Counting the bound states of the Yukawa (Debye–Hückel) potential

In the continuum in three dimensions, H = −½∇² + V(r) in atomic units, with V(r) = −e^(−0.05r)/r. For E = 0, −0.02 and −0.06, limit the number N(ℓ) of levels below E with angular momentum ℓ, and the total Σ(2ℓ + 1)N(ℓ).

Limits and their constants are rounded outwards to the digits shown (lower ones down, upper ones up), before being turned into whole counts. The tables' limits and the percentages come from the printed numbers.

In t = ln r, N(ℓ) counts the levels of −d²/dt² − q below −λ², where λ = ℓ + ½ and q = r²(E − V)/0.5. At E = 0, q = 2r e^(−0.05r), which peaks at r ≈ 20. As q ≤ 14.72 ≤ 4.5², only ℓ ≤ 3 can count (Hardy). Each nodal interval needs its own share of ∫q₊^p dt, where q₊ = max(q, 0) (Bargmann for p = 1, otherwise Glaser–Martin–Grosse–Thirring):
∫q₊ dt = 40, times 1/2, gives N ≤ 20.00/λ
∫q₊² dt = 400, times 3/16, gives N ≤ 75.00/λ³
∫q₊⁴ dt = 60000, times 945/8192, gives N ≤ 6922/λ⁷
∫√q₊ dt = 4√5 √π ≈ 15.853, times 2/π, gives N ≤ 10.10, as V is monotonic (Calogero–Cohn)
Solvable wells in t, with y ∝ r^b, give both limits. Morse's c + A(2y − y²) has ⌈(√A − √(λ² − c))/|b| − ½⌉ levels. Pöschl and Teller's c + Ay/(1 + y)² has ⌈(√(A + b²/4) − 2√(λ² − c))/b − ½⌉ levels. A negative count means none. Interval arithmetic proves:
(a) Aimed at ℓ = 2, y = √(r/22) allows q ≥ −7.66 + 21(2y − y²), so N ≥ ⌈8.665 − 2√(λ² + 7.66)⌉.
(b) Aimed at ℓ = 0, y = (r/25)^(2/3) allows q ≥ −0.97 + 13(2y − y²), so N ≥ ⌈4.908 − 3√(λ² + 0.97)/2⌉.
(c) Aimed at ℓ = 2, y = (r/18)^(3/2) allows q ≤ 2.14 + 52y/(1 + y)², so N ≤ ⌈13/3 − 4√(λ² − 2.14)/3⌉ for λ² > 2.14.
(d) Aimed at ℓ = 0, y = (r/15)^(5/4) allows q ≤ 0.12 + 64y/(1 + y)², so N ≤ ⌈5.920 − 8√(λ² − 0.12)/5⌉.
The table has the three integral limits that depend on λ, which are to be rounded down, and the lettered ones, which are to be rounded up. Then come the range that all the limits prove, Calogero and Cohn's included, and the true N from a validated node count.
ℓ | p=1 | p=2 | p=4 | (a) | (b) | (c) | (d) | proved | N
0 | 40.0 | 600 | 887000 | 3.04 | 3.25 | none | 5.35 | 4–6 | 5
1 | 13.4 | 22.3 | 406 | 2.36 | 2.21 | 3.90 | 3.59 | 3–4 | 3
2 | 8.00 | 4.80 | 11.4 | 1.20 | 0.87 | 1.64 | 1.96 | 2 | 2
3 | 5.72 | 1.75 | 1.08 | −0.26 | −0.55 | 0.10 | 0.35 | 0–1 | 0
The total, 24, is bracketed by 4 + 9 + 10 = 23 and 6 + 12 + 10 + 7 = 35. For ℓ ≤ 3, Bargmann alone allows 154, and all the integrals 67. Numerically, as λ rises from ½, N drops at λ ≈ 0.52, 1.30, 2.05, 2.78 and 3.49. These have Σλ ≈ 10.14 and Σλ³ ≈ 74.95, which are 51% and 99.9% of their Lieb–Thirring limits, 20.00 and 75.00.

At E = −0.02, q = 2r e^(−0.05r) − 0.04r², which peaks at r ≈ 8.9 and vanishes at 19.2. As q ≤ 8.24 ≤ 3.5², only ℓ ≤ 2 can count. The integrals are about 17.312, 96.003, 4496.8 and 9.3594, so N ≤ 8.656/λ, 18.01/λ³, 518.8/λ⁷ and 5.96.
(a) Aimed at ℓ = 0, y = r/8.9 allows q ≥ 8.2(2y − y²), so N ≥ ⌈2.363 − λ⌉.
(b) Aimed at ℓ = 2, y = (r/8.9)^(3/4) allows q ≤ 0.04 + 8.2(2y − y²), so N ≤ ⌈3.319 − 4√(λ² − 0.04)/3⌉.
(c) Aimed at ℓ = 0, y = (r/8.2)^(3/4) allows q ≤ 8.4(2y − y²), so N ≤ ⌈3.365 − 4λ/3⌉.
ℓ | p=1 | p=2 | p=4 | (a) | (b) | (c) | proved | N
0 | 17.4 | 145 | 66500 | 1.86 | 2.71 | 2.70 | 2–3 | 2
1 | 5.78 | 5.34 | 30.4 | 0.86 | 1.34 | 1.37 | 1–2 | 1
2 | 3.47 | 1.16 | 0.86 | −0.14 | −0.003 | 0.04 | 0 | 0
The total, 5, is bracketed by 2 + 3 = 5 and 3 + 6 = 9.

At E = −0.06, q = 2r e^(−0.05r) − 0.12r², which peaks at r ≈ 4.9 and vanishes at 10.1. As q ≤ 4.79 ≤ 2.5², only ℓ ≤ 1 can count. The integrals are about 9.7392, 31.199, 491.80 and 6.9617, so N ≤ 4.870/λ, 5.850/λ³, 56.74/λ⁷ and 4.44.
(a) Aimed at ℓ = 0, y = r/4.9 allows q ≥ −0.02 + 4.8(2y − y²), so N ≥ ⌈1.690 − √(λ² + 0.02)⌉.
(b) Aimed at ℓ = 1, y = r/5.8 allows q ≤ 1.04 + 4(2y − y²), so N ≤ ⌈1.500 − √(λ² − 1.04)⌉ for λ² > 1.04.
(c) Aimed at ℓ = 0, y = (r/4.9)^(3/4) allows q ≤ 4.8(2y − y²), so N ≤ ⌈2.422 − 4λ/3⌉.
ℓ | p=1 | p=2 | p=4 | (a) | (b) | (c) | proved | N
0 | 9.74 | 46.8 | 7270 | 1.17 | none | 1.76 | 2 | 2
1 | 3.25 | 1.74 | 3.33 | 0.18 | 0.40 | 0.43 | 1 | 1
The total is exactly 2 + 3 = 5.